Raising a lower bound a few operators at a time: the valence electrons of CuH₂ with its Cu–H2 and Cu–H3 bonds stretched to 3.50 Å

CuH₂, bent to 120°, with its Cu–H2 and Cu–H3 bonds stretched from 1.51 to 3.50 Å. It lies in the yz plane. We keep 13 electrons in 8 localized ROHF/def2-SVP orbitals of the doublet, and freeze the other 18. Filled in the mean field: 1 = dxz(Cu), 2 = d(Cu), 3 = dxy(Cu), 4 = dyz(Cu), 5 = d′(Cu), 6 = σ(H2–Cu–H3). Half filled: 7 = s(H2) − s(H3). Empty: 8 = s(Cu).

Let a_p and b_p remove an up and a down electron from orbital p, and E_pq = a_p†a_q + b_p†b_q. Then H = Σ h_pq E_pq + ½ Σ (pq|rs) (E_pq E_rs − δ_qr E_ps) is defined by these rounded integrals, with h_pq = h_qp and (pq|rs) = (qp|rs) = (rs|pq). Any others are set to zero. That can drop small repulsion integrals, apart from their mean field, which we add to h. With that and the rounding, this H is only a model of the active space. Energies are in millihartree.
h11 = −9577, h22 = −9577, h33 = −9583, h44 = −9582, h55 = −9584, h66 = −2563, h77 = −2272, h88 = −3823, h25 = 2, h26 = −1, h28 = −26, h47 = −122, h56 = −5, h58 = 90, h68 = −688
(11|11) = 1021, (11|22) = 978, (11|33) = 944, (11|44) = 943, (11|55) = 932, (11|66) = 185, (11|77) = 153, (11|88) = 330, (22|22) = 1021, (22|33) = 944, (22|44) = 943, (22|55) = 932, (22|66) = 185, (22|77) = 153, (22|88) = 330, (33|33) = 1021, (33|44) = 944, (33|55) = 967, (33|66) = 186, (33|77) = 154, (33|88) = 330, (44|44) = 1021, (44|55) = 968, (44|66) = 187, (44|77) = 155, (44|88) = 330, (55|55) = 1021, (55|66) = 187, (55|77) = 155, (55|88) = 330, (66|66) = 253, (66|77) = 279, (66|88) = 203, (77|77) = 318, (77|88) = 198, (88|88) = 250
(12|12) = 21, (13|13) = 39, (14|14) = 39, (15|15) = 45, (18|18) = 6, (23|23) = 38, (24|24) = 39, (25|25) = 45, (28|28) = 6, (34|34) = 39, (35|35) = 27, (38|38) = 6, (45|45) = 27, (48|48) = 6, (58|58) = 6, (67|67) = 180, (68|68) = 51, (78|78) = 55
(11|28) = 3, (11|47) = 13, (11|56) = 2, (11|58) = −8, (11|68) = 77, (22|28) = 3, (22|47) = 13, (22|56) = 2, (22|58) = −8, (22|68) = 77, (33|25) = −20, (33|28) = 2, (33|47) = 13, (33|58) = −11, (33|68) = 77, (44|25) = 20, (44|28) = 4, (44|47) = 14, (44|58) = −10, (44|68) = 77, (55|28) = 3, (55|47) = 14, (55|58) = −12, (55|68) = 77, (66|58) = −2, (66|68) = −47, (77|47) = −2, (77|58) = −2, (77|68) = −73, (88|47) = 2, (88|68) = 18
(13|24) = 18, (13|45) = −10, (14|23) = −17, (14|35) = −10, (15|34) = 20, (16|18) = 2, (23|35) = 10, (24|45) = −10, (24|48) = 2, (26|28) = 2, (36|38) = 2, (46|48) = 2, (46|67) = −3, (47|68) = 2, (56|58) = 2, (67|78) = −96

E₀ is the lowest energy of this finite-basis H for 13 electrons with total spin 1/2. ⟨H⟩ is linear in the moments γ_pq = ⟨E_pq⟩ and Γ(pq|rs) = ⟨E_pq E_rs⟩ − δ_qr γ_ps, the spin-free one- and two-electron reduced density matrices (RDMs). As H is real, we can take the state to be real, with γ_pq = γ_qp and Γ(pq|rs) = Γ(rs|pq) = Γ(qp|sr). Minimizing ⟨H⟩ over all values of the moments that meet a chosen set of necessary conditions is a semidefinite program, and gives a lower bound (the variational 2-RDM method, or bootstrap).

Our operators are the excitations E_pq, the triplet excitations M_pq = √6 b_p†a_q, the singlet pairs S_pq = b_q a_p + b_p a_q, the triplet pairs T_pq = √6 a_q a_p, the hole pairs S† and T†, and c_p = √2 a_p and c†. The square roots only clear fractions. Averaging a state over all directions of its spin leaves γ and Γ unchanged, so we always do so, for trial states too. Then γ and Γ determine the averages of our operators' products. Normal ordering gives
⟨E_pq†E_rs⟩ = δ_pr γ_qs + Γ(qp|rs)
⟨M_pq†M_rs⟩ = 3δ_pr γ_qs − Γ(qp|rs) − 2Γ(qs|rp)
⟨S_pq†S_rs⟩ = Γ(pr|qs) + Γ(ps|qr)
⟨T_pq†T_rs⟩ = Γ(pr|qs) − Γ(ps|qr)
For holes, add 2δ_pq w_rs + 2δ_rs w_pq − δ_ps w_rq − δ_rq w_ps to each Γ(pq|rs), where w = δ − γ.

The N-representability conditions that we impose are:
- Sum rules, two for the number of electrons and one for the total spin: Σ γ_pp = 13, Σ_r Γ(pq|rr) = 12γ_pq and Σ Γ(pq|qp) = −60.
- Box bounds: 0 ≤ γ_pp ≤ 2, 0 ≤ Γ(pp|qq) ≤ 4, and any other γ is within ±1 and Γ within ±2.
- ⟨A†A⟩ ≥ 0 for each single operator A above.
- The square O†O has ⟨O†O⟩ ≥ 0 for every real combination O of the operators in a chosen basis, so that their moment matrix ⟨A†B⟩ is positive semidefinite. It has a block for each type of operator, and the constant 1 counts as type E. Complete blocks give the P (S, T), Q (S†, T†) and G (E, M) conditions.

This H is small enough to diagonalize, so we do that first. To make a trial state, we take the main kets of the exact lowest state, and optimize and round their amplitudes. This trial state, which we don't normalize, gives an upper bound. In its kets, pq creates the singlet pair a_p†b_q† + a_q†b_p†, pp creates a_p†b_p†, and a lone p creates a_p†.
ψ = 50|11 22 33 44 55 66 7⟩ − 30|11 22 33 44 55 78 6⟩ − 24|11 22 33 44 55 88 7⟩ − 4|11 22 33 44 55 67 8⟩
Its energy is U ≈ −55042.997. The orbitals hold 2.00, 2.00, 2.00, 2.00, 2.00, 1.41, 1.00 and 0.59 electrons. By the gap we mean U minus the lower bound, and by a gain or loss a rise or fall of the lower bound. We also solve with complete blocks beforehand, and use that bound and E₀ to judge our progress and decide when to stop.

We start with the operators that come nearest to annihilating ψ, those whose ⟨A†A⟩ in ψ is under 0.1 times its average over all states with this number and spin:
Block E: all but the constant, E11, E22, E33, E44, E55, E61, E62, E63, E64, E65, E66, E67, E68, E71, E72, E73, E74, E75, E76, E77, E78, E81, E82, E83, E84, E85, E86, E87 and E88
Block M: all but M61, M62, M63, M64, M65, M66, M67, M68, M71, M72, M73, M74, M75, M76, M77, M78, M81, M82, M83, M84, M85, M86, M87 and M88
Block S: S77
Block S†: all but S66†, S67†, S68†, S78† and S88†
Block T: T78
Block T†: all but T67†, T68† and T78†
Block c†: all but c6†, c7† and c8†
The bound is then −56866.

At each step we look for single operators or small groups that would rule out the current minimizer, and shortlist them, mainly by cheap estimates that use ψ. We try each candidate by solving again, and keep the one that raises the bound most per operator. Those that we show or work through are picked afterwards: the winner, and a sample that favours large gains and violations. Choices are made before rounding, and ties or very near ties are broken arbitrarily. Gains, losses and computed bounds follow from the rounded gaps, so a very small gain or loss shows as zero. Moments, matrix entries, weights and other diagnostics are each rounded from unrounded values, so they can disagree in the last digits, or show as zero when small. Numbers are computed in floating point unless they are called proved. Proved bounds are rounded outwards, and the windows between them come from the printed numbers. By the minimizer we mean the optimal moments, taken near their analytic centre if they aren't unique.

The dual solution is a certificate: it writes ⟨H⟩ as the bound plus nonnegative terms, such as weighted squares. A term's slack is its value in ψ, so the slacks add up to the gap and show where the bound, or ψ, falls short. In a tight certificate, an operator's square can therefore have a large weight only if the operator nearly annihilates ψ. A certificate's split into squares isn't unique, so squares that we quote in different places can come from different splits.

Step 1. The gap is 1823. We try 31 candidates, and show 11.
(a) The minimizer has Γ(58|88) = −2 (0.00 in ψ; coefficient 0 in ⟨H⟩), γ58 = 0.67 (0.00 in ψ; coefficient 180 in ⟨H⟩, counting every term with this moment), γ55 = 1.68, γ88 = 1.00, Γ(55|88) = 1.45, Γ(58|85) = −0.59 and Γ(88|88) = 0.79. For O = S58† + 0.9 S88†,
⟨O†O⟩ = [2 − γ55 − γ88 + Γ(55|88) + Γ(58|85)] + 0.81[4 − 4γ88 + 2Γ(88|88)] + 1.8[2Γ(58|88) − 2γ58] = 0.18 + 1.28 − 9.61 = −8.15, against 1.7 in ψ.
Adding S88† would constrain Γ(78|78), Γ(18|18), Γ(28|28), Γ(38|38) and 3 more, whose box-bound terms have slack 110 + 12 + 12 + 12 + 29 = 175. It gains 166.
(b) The minimizer has Γ(36|38) = −2 (0.00 in ψ; coefficient 4 in ⟨H⟩), γ33 = 2, γ66 = 1.55, Γ(33|33) = 2, Γ(66|88) = 1.16 and Γ(68|86) = −0.61. For O = S33† + S68†,
⟨O†O⟩ = [4 − 4γ33 + 2Γ(33|33)] + [2 − γ66 − γ88 + Γ(66|88) + Γ(68|86)] + 4Γ(36|38) = 0.00 + 0.00 − 8.00 = −8.00, against 0.25 in ψ.
Adding S68† would constrain Γ(67|87), Γ(16|18), Γ(26|28), Γ(36|38) and 3 more, whose box-bound terms have slack 384 + 8 + 8 + 8 + 19 = 427. It gains 370.
(c) The minimizer has Γ(47|66) = 2 (0.00 in ψ; coefficient 0 in ⟨H⟩) and Γ(46|67) = 2 (0.00 in ψ; coefficient −6 in ⟨H⟩). For A = M46 and B = M76,
⟨A†A⟩ = 3γ66 − 2Γ(44|66) − Γ(46|64) = 0.00
⟨A†B⟩ = −Γ(46|67) − 2Γ(47|66) = −6, ⟨B†B⟩ = 3γ66 − 2Γ(66|77) − Γ(67|76) = 2.55
So O = A + 0.8B has ⟨O†O⟩ = −8.0, against 1.4 in ψ.
Adding M76 would constrain Γ(46|67), Γ(47|66) and Γ(47|68), whose box-bound terms have slack 12 + 8 + 8 = 28. It gains 16. The new minimizer satisfies this square mainly by moving Γ(47|66) from 2 to −1.44.
Gains from other candidates: the constant → 6; E33 → 6; E83 → 20; M65 → 15; M88 → 6; S68 → 252; S66† → 322; S68† and S88† → 640.
We keep S68†, which puts a singlet pair into σ(H2–Cu–H3) and s(Cu). The new certificate has S68† in the square of S77† − 0.95 S68† + …, with weight 50, and its cross terms with S68† supply all of the coefficient −192 of Γ(67|87) in ⟨H⟩.

In tables, O combines the new operators, and perhaps some already in the basis, so that its square has a negative average at the minimizer.

Step 2. The gap is 1453. We try 31 candidates, and show 7.
Slack in each block or other part of the certificate, leaving out any that rounds to zero: box bounds 1325, single operators 116, S† 12.
Terms with most slack, taking at most one from each block: 180(2 + Γ(67|67)) has 360; 192(2 − Γ(67|78)) has 283; 108(2 + Γ(68|88)) has 197.
The off-diagonal moments that lower the minimizer's energy most, relative to ψ, are γ68 = 0.99 (0.19 in ψ; coefficient −1376 in ⟨H⟩), Γ(67|67) = −2 (0.00 in ψ; coefficient 180 in ⟨H⟩), Γ(67|78) = 2 (0.52 in ψ; coefficient −192 in ⟨H⟩) and Γ(68|77) = 2 (0.19 in ψ; coefficient −146 in ⟨H⟩).
The minimizer has γ28 = 1 (0.00 in ψ; coefficient −52 in ⟨H⟩), γ26 = 1.00 (0.00 in ψ; coefficient −2 in ⟨H⟩), Γ(26|82) = −0.99 (−0.19 in ψ; coefficient 4 in ⟨H⟩), γ66 = 1.04, γ68 = 0.99, γ88 = 1.04, Γ(26|62) = −1.04 and Γ(28|82) = −1.04. For O = E26 + E28 − 1,
⟨O†O⟩ = [γ66 + Γ(26|62)] + [γ88 + Γ(28|82)] + 1 + 2[γ68 + Γ(26|82)] − 2γ26 − 2γ28 = 0.00 + 0.00 + 1.00 + 0.00 − 2.00 − 2.00 = −3.00, against 1.0 in ψ.
Adding the constant gains 12.
Other candidates:
add | O | ⟨O†O⟩ | in ψ | gain
E22 | E26 + E28 − 0.7 E22 | −3.6 | 2.0 | 12
M66 | M47 + 0.8 M66 | −7.8 | 0.65 | 18
M76 | M46 + 0.8 M76 | −8.1 | 1.4 | 16
S66 | S66 + 0.9 S77 | −5.9 | 2.1 | 212
S66† | S47† − S66† | −7.9 | 0.49 | 338
S88† | S88† + 0.7 S58† + 0.7 S68† | −14 | 1.2 | 270
We keep S66†, which puts a singlet pair into σ(H2–Cu–H3).

Step 3. The gap is 1115. We try 32 candidates, and show 9.
The minimizer has Γ(18|18) = −2 (0.00 in ψ; coefficient 6 in ⟨H⟩), γ11 = 2, γ88 = 1.00, Γ(11|88) = 2.00 and Γ(18|81) = −1.00. For O = M18 − 0.8 M81,
⟨O†O⟩ = [3γ88 − 2Γ(11|88) − Γ(18|81)] + 0.64[3γ11 − 2Γ(11|88) − Γ(18|81)] + 4.8Γ(18|18) = 0.00 + 1.92 − 9.60 = −7.68, against 2.7 in ψ.
Adding M81 would constrain Γ(18|18), whose box-bound term has slack 12. It gains 17.
Other candidates:
add | O | ⟨O†O⟩ | in ψ | gain
E61 | E21 + 0.6 E61 | −0.87 | 0.21 | 8
E63 | E23 + 0.6 E63 | −0.87 | 0.21 | 8
E67, E78, E87 | E87 + 0.8 E78 − 0.7 E67 | −6.3 | 1.1 | 341
M66 | M47 + M66 | −12 | 1.0 | 29
M83 | M38 − 0.8 M83 | −7.7 | 2.7 | 17
M85 | M58 − 0.8 M85 | −7.7 | 2.7 | 17
S67†, S78† | S67† − S78† | −9.2 | 0.39 | 679
S88† | S88† + 0.8 S58† + 0.6 S11† | −13 | 2.1 | 422
We keep S88†, which puts a singlet pair into s(Cu).

Step 4. The gap is 693. We try 31 candidates, and show 9.
Terms with most slack: 192(2 − Γ(67|78)) has 283; 43(2 + Γ(55|68)) has 102.
Off the diagonal, the energy is lowered most by Γ(55|68) = −2 (0.38 in ψ; coefficient 154 in ⟨H⟩), Γ(44|68) = −2.00 (0.38 in ψ; coefficient 154 in ⟨H⟩) and Γ(11|68) = −2.00 (0.38 in ψ; coefficient 154 in ⟨H⟩).
The minimizer has Γ(47|66) = 2 (0.00 in ψ; coefficient 0 in ⟨H⟩), Γ(46|67) = 2 (0.00 in ψ; coefficient −6 in ⟨H⟩), γ66 = 1.00 (1.41 in ψ), Γ(44|66) = 2.00, Γ(46|64) = −1.00, Γ(66|77) = 0.90 and Γ(67|76) = −0.90. For O = M46 + 0.8 M76,
⟨O†O⟩ = [3γ66 − 2Γ(44|66) − Γ(46|64)] + 0.64[3γ66 − 2Γ(66|77) − Γ(67|76)] − 1.6[Γ(46|67) + 2Γ(47|66)] = 0.00 + 1.34 − 9.60 = −8.26, against 1.4 in ψ.
Adding M76 would constrain Γ(46|67), Γ(47|66) and Γ(47|68), whose box-bound terms have slack 12 + 8 + 8 = 28. It gains 16. The new minimizer satisfies this square mainly by moving Γ(47|66) from 2 to −0.98.
Other candidates:
add | O | ⟨O†O⟩ | in ψ | gain
1 | E26 + E28 − 1 | −3.0 | 1.0 | 10
E22 | E26 + E28 − 0.7 E22 | −3.6 | 2.0 | 10
E86, E88 | E47 + 0.9 E86 + 0.8 E88 | −7.6 | 1.6 | 53
M66 | M47 + 0.8 M66 | −8.2 | 0.65 | 26
S67, S78 | S67 − S78 | −6.2 | 0.01 | 500
S67† | S46† − S67† | −7.5 | 0.23 | 14
S67†, S78† | S67† − S78† | −8.2 | 0.39 | 545
c6† | c2† + 0.6 c6† | −0.84 | 0.21 | 8
We keep S67† and S78†. To see why S67† and S78† go together, note that S67†|11 22 33 44 55 88 7⟩ = 0.5 S78†|11 22 33 44 55 78 6⟩. These kets have amplitudes −24 and −30 in ψ, so they cancel in S67† − 0.4 S78†. Its square averages to 0.0014 in ψ, against 0.23 for S67† alone. The new certificate has S78† in the square of S67† − 0.53 S78† + …, with weight 182, and its cross terms with S78† supply all of the coefficient −192 of Γ(67|78) in ⟨H⟩.

Step 5. The gap is 147.8. We try 34 candidates, and show 8.
Terms with most slack: 106(1 − γ68) has 86.
(a) The minimizer has Γ(67|67) = −0.61 (0.00 in ψ; coefficient 180 in ⟨H⟩), Γ(66|66) = 1.60 and Γ(77|77) = 0.09. For O = S77 + 0.4 S66,
⟨O†O⟩ = 2Γ(77|77) + 0.32Γ(66|66) + 1.6Γ(67|67) = 0.18 + 0.51 − 0.98 = −0.29, against 0.34 in ψ.
Adding S66 gains 1.7.
(b) The minimizer has γ47 = 1 (0.00 in ψ; coefficient −244 in ⟨H⟩) and Γ(46|67) = 1.02 (0.00 in ψ; coefficient −6 in ⟨H⟩). For A = T46† and B = T67†,
⟨A†A⟩ = 6 − 3γ44 − 3γ66 + Γ(44|66) − Γ(46|64) = 0.00
⟨A†B⟩ = 3γ47 + Γ(46|67) − Γ(47|66) = 4.04, ⟨B†B⟩ = 6 − 3γ66 − 3γ77 + Γ(66|77) − Γ(67|76) = 0.13
So O = A − B has ⟨O†O⟩ = −8.0, against 0.95 in ψ.
Adding T67† would constrain Γ(47|86) and γ47, whose box-bound terms have slack 8 + 1 = 9. It gains 12.0.
(c) The minimizer has Γ(66|77) = 0.39 (1.41 in ψ), Γ(78|87) = −0.48 (0.21 in ψ; coefficient 55 in ⟨H⟩), Γ(68|77) = 0.53 (0.19 in ψ; coefficient −146 in ⟨H⟩), Γ(67|76) = −0.09, Γ(67|78) = 0.81 and Γ(77|88) = 0.48. For O = S78 − 0.9 S67,
⟨O†O⟩ = [Γ(77|88) + Γ(78|87)] + 0.81[Γ(66|77) + Γ(67|76)] − 1.8[Γ(67|78) + Γ(68|77)] = 0.00 + 0.24 − 2.41 = −2.17, against 0.03 in ψ.
Adding S67 and S78 gains 103.3, though neither helps alone.
Gains from other candidates: E11, E68 and E86 → 49.1; M62 → 8.0; M66 → 12.0; S66 and S68 → 91.4; T68† → 0.0.
We keep S67 and S78. Note that S67|11 22 33 44 55 66 7⟩ = −0.5 S78|11 22 33 44 55 78 6⟩. These kets have amplitudes 50 and −30 in ψ, so they cancel in S67 − 0.83 S78. Its square averages to 0.0036 in ψ, against 0.64 for S67 alone. The new certificate has S78 in the square of S67 − 0.93 S78, with weight 57, and its cross terms with S78 supply −106 of the coefficient −192 of Γ(67|78) in ⟨H⟩.

Step 6. The gap is 44.5. We try 29 candidates, and show 7.
Slack by part: box bounds 33.9, single operators 5.5, S† 5.1.
Terms with most slack: 4.0(2 + Γ(47|86)) has 8; 2.0(2 − Γ(48|67)) has 4.0.
The minimizer has Γ(48|67) = 2 (0.00 in ψ; coefficient 0 in ⟨H⟩) and Γ(47|77) = 1.01 (0.00 in ψ; coefficient −4 in ⟨H⟩). For A = M47, B = M77, C = M86 and D = M66,
⟨A†A⟩ = 3γ77 − 2Γ(44|77) − Γ(47|74) = 0.00
⟨A†B⟩ = −3Γ(47|77) = −3.03, ⟨B†B⟩ = 3γ77 − 3Γ(77|77) = 0.72
⟨A†C⟩ = −Γ(47|68) − 2Γ(48|67) = −2, ⟨B†C⟩ = −2Γ(67|78) − Γ(68|77) = −1.10, ⟨C†C⟩ = 3γ66 − 2Γ(66|88) − Γ(68|86) = 2.58
⟨A†D⟩ = −2Γ(46|67) − Γ(47|66) = −2.01, ⟨B†D⟩ = −Γ(66|77) − 2Γ(67|76) = 0.06, ⟨C†D⟩ = −3Γ(66|68) = −2.10, ⟨D†D⟩ = 3γ66 − 3Γ(66|66) = 2.52
So O = A + 0.7B + 0.6C + 0.5D has ⟨O†O⟩ = −8.9, against 1.4 in ψ.
Adding M66, M77 and M86 would constrain Γ(48|67) and Γ(47|68), whose box-bound terms have slack 4.0 + 4.0 = 8.0. They gain 23.8, and separately they gain 11.9, 2.1 and 8.1.
Other candidates:
add | O | ⟨O†O⟩ | in ψ | gain
E11 | E26 − E56 − 0.7 E11 | −3.6 | 2.0 | 11.8
E55 | E26 − E56 − 0.7 E55 | −3.6 | 2.0 | 11.8
M78 | M48 + M78 | −6.0 | 0.38 | 14.0
T46 | T78 + 0.7 T46 | −4.1 | 2.5 | 6.6
T67† | T46† − T67† | −7.6 | 0.95 | 12.0
T78† | T46† + T78† | −8.0 | 1.6 | 8.0
We keep M78, which moves an electron from s(Cu) to s(H2) − s(H3) and flips its spin.

Step 7. The gap is 30.5. We try 30 candidates, and show 9.
Terms with most slack: 3.0(2 + Γ(44|56)) has 6; 2.3(2 − Γ(48|67)) has 5; the square of S77† + 0.73 S66† − 0.52 S68† + 0.37 S88† + … with weight 43 has 3.6.
(a) The minimizer has Γ(26|44) = 2 (0.00 in ψ; coefficient 0 in ⟨H⟩), Γ(44|56) = −2 (0.00 in ψ; coefficient 0 in ⟨H⟩), γ44 = 2.00, γ66 = 0.99, Γ(26|62) = −0.99, Γ(26|65) = 0, Γ(44|44) = 2.00 and Γ(56|65) = −0.99. For O = E26 − E56 − 0.7 E44,
⟨O†O⟩ = [γ66 + Γ(26|62)] + [γ66 + Γ(56|65)] + 0.49[γ44 + Γ(44|44)] − 2Γ(26|65) − 1.4Γ(26|44) + 1.4Γ(44|56) = 0.00 + 0.00 + 1.96 + 0.00 − 2.80 − 2.80 = −3.64, against 2.0 in ψ.
Adding E44 would constrain Γ(44|56) and Γ(26|44), whose box-bound terms have slack 6.0 + 2.0 = 8.0. It gains 9.9.
(b) The minimizer has Γ(26|66) = 1 (0.00 in ψ; coefficient 0 in ⟨H⟩), Γ(56|66) = −1.00 (0.00 in ψ; coefficient 0 in ⟨H⟩), Γ(66|66) = 0.15 (1.07 in ψ), Γ(22|66) = 1.99, Γ(25|66) = 0 and Γ(55|66) = 1.99. For O = S66 − 0.6 S26 + 0.6 S56,
⟨O†O⟩ = 2Γ(66|66) + 0.36[Γ(22|66) + Γ(26|62)] + 0.36[Γ(55|66) + Γ(56|65)] − 2.4Γ(26|66) + 2.4Γ(56|66) − 0.72[Γ(25|66) + Γ(26|65)] = 0.30 + 0.36 + 0.36 − 2.40 − 2.40 + 0.00 = −3.78, against 3.2 in ψ.
Adding S26, S56 and S66 gains 5.6, though none of them helps alone.
Gains from other candidates: the constant → 9.9; E11 → 9.9; M61 → 7.9; M66 → 7.9; S22, S28 and S88 → 3.3; T46 → 6.6; c6† → 7.9.
We keep E44, which counts the electrons in dyz(Cu).

Step 8. The gap is 20.63. We try 29 candidates, and show 7.
Terms with most slack: 2.3(2 − Γ(48|67)) has 5; the square of S77† + 0.73 S66† − 0.52 S68† + 0.37 S88† + … with weight 43 has 3.6.
add | O | ⟨O†O⟩ | in ψ | gain
E76 | E48 − 0.9 E76 | −3.4 | 0.52 | 7.87
M67 | M78 + 0.2 M67 | −0.15 | 0.42 | 1.42
M76 | M48 − 0.8 M76 | −2.7 | 1.4 | 7.54
M86 | M47 + 0.5 M86 | −1.4 | 0.91 | 7.37
S66, S68 | S68 − 0.9 S66 | −2.3 | 0.67 | 4.65
T46 | T78 + 0.7 T46 | −4.1 | 2.5 | 6.57
T78† | T46† + T78† | −8.0 | 1.6 | 8.00
We keep T78†, which puts a triplet pair into s(H2) − s(H3) and s(Cu).

If a square averages to −v at the minimizer, forcing it up to zero should raise the bound by about kv²/2, where k is its stiffness. A new operator often gains more than that, since it allows other squares too. One extra solve gives the stiffness of every square: 1/k = gᵀ(∇²Φ)⁻¹g, where g is the gradient of that average with respect to the independent moments, and Φ = −μ Σ log det is the interior-point solver's barrier, summed over the blocks and scalar inequalities, at the central path's point with μ = gap/200. These estimates can be a poor guide, so we leave them out at steps where box bounds account for much of the gap, and out of a step's table, or its set of worked examples, if that has an estimate far above the gap.

Step 9. The gap is 12.63. We try 30 candidates, and show 7.
Slack by part: box bounds 1.8, single operators 2.0, E 0.1, M 1.1, S 0.1, S† 5.1, T† 2.4.
Terms with most slack: the square of S77† + 0.73 S66† − 0.52 S68† + 0.37 S88† + … with weight 43 has 3.6; the square of T78† + 0.66 T46† + … with weight 1.5 has 2.5; 7.4Γ(88|88) has 1.8.
add | lowest eigenvector of the enlarged matrix | eigenvalue −v | eigenvector's square in ψ | k | kv²/2 | gain
E68, E88 | 0.9 E68 + 0.4 E88 − 0.3 E44 + … | −0.35 | 0.23 | 45 | 2.8 | 3.14
M76 | 0.9 M78 − 0.3 M76 − 0.06 M48 + … | −0.10 | 0.74 | 12 | 0.06 | 0.22
M87 | 0.9 M78 − 0.3 M87 + 0.07 M48 − 0.04 M46 | −0.41 | 0.49 | 23 | 1.9 | 2.38
S66, S68 | 0.7 S68 − 0.7 S66 − 0.03 S77 | −1.3 | 0.36 | 3.8 | 3.2 | 4.48
S66, S68, S88 | 0.7 S66 − 0.6 S68 + 0.4 S88 + 0.09 S77 | −1.4 | 0.18 | 3.1 | 3.0 | 11.98
S66, S88 | 0.8 S88 + 0.6 S66 + 0.1 S77 | −0.81 | 0.094 | 7.9 | 2.6 | 9.21
T67† | 0.8 T78† − 0.7 T67† + 0.05 T57† + … | −1.2 | 0.43 | 2.5 | 1.8 | 3.01
We keep S66 and S88. Note that S88|11 22 33 44 55 88 7⟩ = S66|11 22 33 44 55 66 7⟩. These kets have amplitudes −24 and 50 in ψ, so they cancel in S88 + 0.48 S66. Its square averages to 0 in ψ, against 0.49 for S88 alone. The new certificate has S66 in the square of S88 + 0.48 S66 + 0.46 S77, with weight 14, and its cross terms with S66 supply 26 of the coefficient 51 of Γ(68|68) in ⟨H⟩.

Step 10. The gap is 3.42. We try 30 candidates, and show 9.
Slack by part: single operators 0.63, E 0.22, M 0.13, S 0.10, S† 1.60, T 0.63, T† 0.11.
(a) The minimizer has γ88 = 0.52 (0.59 in ψ) and Γ(78|78) = −0.18 (0.00 in ψ; coefficient 55 in ⟨H⟩). For A = M48, B = M78 and C = M87,
⟨A†A⟩ = 3γ88 − 2Γ(44|88) − Γ(48|84) = 0.008
⟨A†B⟩ = −2Γ(47|88) − Γ(48|87) = −0.015, ⟨B†B⟩ = 3γ88 − 2Γ(77|88) − Γ(78|87) = 0.25
⟨A†C⟩ = −3Γ(48|78) = 0.17, ⟨B†C⟩ = −3Γ(78|78) = 0.55, ⟨C†C⟩ = 3γ77 − 2Γ(77|88) − Γ(78|87) = 2.15
So O = A + 0.4B − 0.2C has ⟨O†O⟩ = −0.034, against 0.13 in ψ.
Adding M87 would give the enlarged matrix the lowest eigenvalue −0.041, whose eigenvector's square has stiffness 0.55, which suggests a gain of less than 0.01. It gains 0.05.
(b) The minimizer has Γ(33|56) = −0.13 (0.00 in ψ; coefficient 0 in ⟨H⟩). For A = M53 and B = M63,
⟨A†A⟩ = 3γ33 − 2Γ(33|55) − Γ(35|53) = 0.007
⟨A†B⟩ = −2Γ(33|56) − Γ(35|63) = 0.201, ⟨B†B⟩ = 3γ33 − 2Γ(33|66) − Γ(36|63) = 2.01
So O = A − 0.1B has ⟨O†O⟩ = −0.013, against 0.018 in ψ.
Adding M63 would give eigenvalue −0.014 and stiffness 770, so we expect 0.08. It gains 0.12.
(c) The minimizer has Γ(68|86) = −0.25 (−0.09 in ψ; coefficient 51 in ⟨H⟩), Γ(66|68) = 0.44 (0.36 in ψ; coefficient −94 in ⟨H⟩), Γ(66|66) = 0.79 (1.07 in ψ) and Γ(66|88) = 0.33. For O = S68 − 0.5 S66,
⟨O†O⟩ = [Γ(66|88) + Γ(68|86)] + 0.5Γ(66|66) − 2Γ(66|68) = 0.08 + 0.40 − 0.88 = −0.40, against 0.055 in ψ.
Adding S68 would give eigenvalue −0.43 and stiffness 20, so we expect 1.8. It gains 2.77.
Gains from other candidates: E66, E68 and E86 → 1.84; E76, E78 and E87 → 1.34; M66 → 0.15; M77 and M88 → 0.09; T67 → 0.07; T67† → 0.48.
We keep S68, which takes a singlet pair from σ(H2–Cu–H3) and s(Cu). Note that S68|11 22 33 44 55 78 6⟩ = −0.5 S66|11 22 33 44 55 66 7⟩ and S68|11 22 33 44 55 67 8⟩ = −0.5 S66|11 22 33 44 55 66 7⟩. In ψ, |11 22 33 44 55 78 6⟩, |11 22 33 44 55 67 8⟩ and |11 22 33 44 55 66 7⟩ have amplitudes −30, −4 and 50, so they cancel in S68 − 0.34 S66. Its square averages to 0 in ψ, against 0.25 for S68 alone. The new certificate has S68 in the square of S68 − 0.6 S66 − 0.58 S77 − 0.5 S88, with weight 7.3, and its cross terms with S68 supply −18 of the coefficient −94 of Γ(66|68) in ⟨H⟩.

Step 11. The gap is 0.650. We try 30 candidates, and show 9.
Terms with most slack: the square of E56 − 0.33 E26 − 0.33 E28 − 0.31 E25 + … with weight 49 has 0.18; the square of S11† + S22† + S33† + S44† + … with weight 18 has 0.16.
add | eigenvector | −v | in ψ | k | kv²/2 | gain
E63 | E53 − 0.2 E23 − 0.1 E63 + 0.06 E36 + … | −0.0040 | 0.0058 | 9000 | 0.072 | 0.115
E66, E68, E86 | 0.7 E47 + 0.6 E68 − 0.3 E66 + 0.3 E86 + … | −0.035 | 0.0016 | 3.7 | 0.002 | 0.112
E76 | 0.8 E48 + 0.5 E46 − 0.2 E57 − 0.08 E76 + … | −0.0020 | 0.0042 | 4300 | 0.009 | 0.021
M63 | M53 − 0.2 M23 − 0.1 M63 − 0.06 M36 + … | −0.012 | 0.017 | 1000 | 0.072 | 0.115
M64 | M54 − 0.2 M24 − 0.1 M64 + … | −0.012 | 0.018 | 550 | 0.040 | 0.109
M66 | 0.9 M56 − 0.2 M26 − 0.2 M66 − 0.1 M47 + … | −0.038 | 0.039 | 45 | 0.032 | 0.144
M66, M68, M77 | 0.8 M56 + 0.4 M58 − 0.3 M66 − 0.3 M47 + … | −0.070 | 0.060 | 0.053 | <0.001 | 0.202
T67† | 0.7 T57† + 0.5 T46† + 0.4 T48† − 0.3 T67† + … | −0.044 | 0.032 | 0.012 | <0.001 | 0.171
c6† | c5† − 0.2 c2† − 0.1 c6† | −0.0040 | 0.0058 | 9100 | 0.073 | 0.109
We keep T67†, which puts a triplet pair into σ(H2–Cu–H3) and s(H2) − s(H3).

With 14 operators added, the bound is −55043.476 and the gap is 0.479. We stop here, because little is left to gain in this way.

To judge what completing one block would gain, we can add up kv²/2 over the negative eigenvectors that it would have at the last minimizer:
block | lowest eigenvalue | Σ kv²/2 | gain
E | −0.039 | 0.29 | 0.238
M | −0.086 | 0.28 | 0.188
S | −0.0070 | 0.068 | 0.118
T | 0.35 | 0 | 0.000
T† | −0.095 | 0.009 | 0.159
Completing every block, which gives all of P, Q and G, would leave a gap of 0.223. Adding the T1 and T2 conditions as well, ⟨O†O + OO†⟩ ≥ 0 for every cubic O, would leave 0.150.

To see which of the first 10 choices still matter, we take each out of the final basis in turn:
operators | gain when added | loss if removed now
S68† | 370 | 106.0
S66† | 338 | 125.3
S88† | 422 | 73.0
S67†, S78† | 545 | 69.6
S67, S78 | 103.3 | 13.54
M78 | 14.0 | 0.001
E44 | 9.9 | 9.79
T78† | 8.00 | 7.98
S66, S88 | 9.21 | 9.14
S68 | 2.77 | 2.456

The sum-of-squares certificate for the conditions that we chose, rounded to rational numbers and verified in exact arithmetic, proves E₀ ≥ −55043.476. These are some of its main squares:
weight | operator | slack
218 | S22† + 0.06 S33† + 0.05 S55† + 0.05 S44† + … | 0.013
144 | S67† − 0.41 S78† + … | 0.085
40 | S67 − 0.93 S78 | 0.029
30 | T46† + 0.03 T78† + … | 0.024
12 | S88 + 0.83 S77 + 0.6 S66 − 0.31 S68 | 0.004
6.0 | S68 − 0.35 S66 − 0.18 S77 | 0.001
Since S22† puts an electron into the nearly full d(Cu), it nearly annihilates ψ, and its square averages to about 0 there.

With the trial state, we have proved −55043.476 ≤ E₀ ≤ −55042.996, a window of 0.480. Our earlier diagonalization gave E₀ ≈ −55043.142, so the lower bound is off by 0.334 and the upper by 0.146.